How much do the electrons of W⁴⁰⁺ repel?

W⁴⁰⁺ (selenium-like tungsten) has 34 electrons and a fixed nucleus, with H = Σᵢ(−½∇ᵢ² − 74/rᵢ) + W (continuum, nonrelativistic, atomic units), where W sums 1/rᵢⱼ over 561 pairs. Bound ⟨W⟩ and ⟨Σ1/rᵢ⟩ in an exact ground state, of energy E.

Bounds are rounded outwards (lower ones down, upper ones up). The gap and percentages come from the printed numbers.

The Hartree–Fock determinant [Ar] 3d¹⁰ 4s² 4p⁴ ³P gives E ≤ −14284. So for any number t, a lower bound L on H + tW gives, in the ground state, t⟨W⟩ ≥ L − E ≥ L + 14284. Smearing the 34 electrons to Gaussians of width s lowers their repulsion, and their difference from a screening charge (charges q shaped like exp(−r²/a²)) has a positive Coulomb energy. Dropping that square gives Onsager's inequality W ≥ Σᵢu(rᵢ) − D, with u(r) = maxₛ[Σq erf(r/√(a² + s²))/r − 1/(√(2π)s)] and D = ΣΣqq′/√(π(a² + a′²)). That leaves independent electrons, whose lowest levels we add up. At t = 0, (q, a) = (1.6, 0.019), (5.8, 0.055), (17.4, 0.15), (9.2, 0.35) gives D ≤ 2991.65 (the unrounded sum of self-energies near 53.8, 244, 805, 96.5 and cross terms near 180, 208, 47.4, 713, 170, 474). At a few radii, with one term for each Gaussian and the smeared electron's self-energy last, adding the terms as rounded:

r | best s | u(r) | screened charge 74 − ru
0.01 | 0.014 | 72 + 114 + 130 + 30 − 28 = 318 | 70.8
0.02 | 0.016 | 60 + 110 + 129 + 30 − 25 = 304 | 67.9
0.05 | 0.025 | 31.2 + 87.9 + 124.6 + 29.4 − 16.0 = 257.1 | 61.1
0.1 | 0.040 | 16.0 + 55.8 + 111.0 + 28.7 − 10.0 = 201.5 | 53.9
0.2 | 0.069 | 8.0 + 29.0 + 79.5 + 26.3 − 5.8 = 137.0 | 46.6
0.5 | 0.19 | 3.20 + 11.60 + 34.68 + 17.01 − 2.10 = 64.39 | 41.8
1 | 0.44 | 1.60 + 5.79 + 17.36 + 9.09 − 0.91 = 32.93 | 41.1

Lower bounds on the filled levels of −½∇² − 74/r + u are 1s² −2435.98, 2s² −462.38, 2p⁶ −447.81, 3s² −157.04, 3p⁶ −150.22, 3d¹⁰ −137.40, 4s² −75.12, 4p⁴ −72.10, so E ≥ −11511.62 − 2991.65 ≥ −14504. That gap, 220 or 1.5% of the upper bound's size, gets divided by t, so t can't be small, while a large t distorts the atom.

The ground state's kinetic energy is |E| (virial theorem), so rescaling it gives the sharper 2|E| − t⟨W⟩ ≤ 2√(|E||L|). As |E| − √(|E||L|) grows with |E| here, 14284 may stand for |E|. The table shows both versions.

t | L | ⟨W⟩, plain | ⟨W⟩, rescaled
−1 | −17455 | ≤ 3171 | ≤ 3013
−0.95 | −17296 | ≤ 3171 | ≤ 3019
−0.7 | −16515 | ≤ 3188 | ≤ 3072
−0.5 | −15914 | ≤ 3260 | ≤ 3172
−0.2 | −15052 | ≤ 3840 | ≤ 3790
0.2 | −13978 | ≥ 1530 | ≥ 1538
0.5 | −13230 | ≥ 2108 | ≥ 2148
0.7 | −12761 | ≥ 2175 | ≥ 2237
1 | −12104 | ≥ 2180 | ≥ 2270
1.5 | −11158 | ≥ 2084 | ≥ 2212
2 | −10486 | ≥ 1899 | ≥ 2045

At t = −1, the repulsion is gone, and L = −74²(2/2 + 8/8 + 18/18 + 6/32). Hence ⟨W⟩ ≤ 2(14284 − √(14284 × 17455))/(−1) ≤ 3013.

At t = 1, with u and D multiplied by 2, (q, a) = (1.8, 0.021), (6.6, 0.064), (16.9, 0.2), (8.5, 0.56) gives 2D ≤ 4678.06 (the unrounded sum of self-energies near 123, 543, 1139, 103 and cross terms near 398, 341, 61.6, 1199, 225, 545) and, per electron, the lower bounds 1s² −2219.00, 2s² −305.03, 2p⁶ −280.86, 3s² −53.14, 3p⁶ −43.86, 3d¹⁰ −26.44, 4s² −11.39, 4p⁴ −8.86, so H + tW ≥ −7425.28 − 4678.06 ≥ −12104. Hence ⟨W⟩ ≥ 2(14284 − √(14284 × 12104))/1 ≥ 2270.

So 2270 ≤ ⟨W⟩ ≤ 3013, around the determinant's 2867. The width is 26% of that value and 3.4 times the energy gap, and rescaling removed 25% of the plain interval. The virial theorem also gives 74⟨Σ1/rᵢ⟩ = ⟨W⟩ + 2|E|, so ⟨Σ1/rᵢ⟩ is between (2270 + 28568)/74 ≥ 416 and (3013 + 29008)/74 ≤ 433. The determinant has 2 × 73.5 + 2 × 17.3 + 6 × 17.3 + 2 × 6.8 + 6 × 6.7 + 10 × 6.6 + 2 × 3.4 + 4 × 3.3 ≈ 425, subshell by subshell. The ratio of repulsion to nuclear attraction, ⟨W⟩/(⟨W⟩ + 2|E|), lies between 0.072 and 0.096.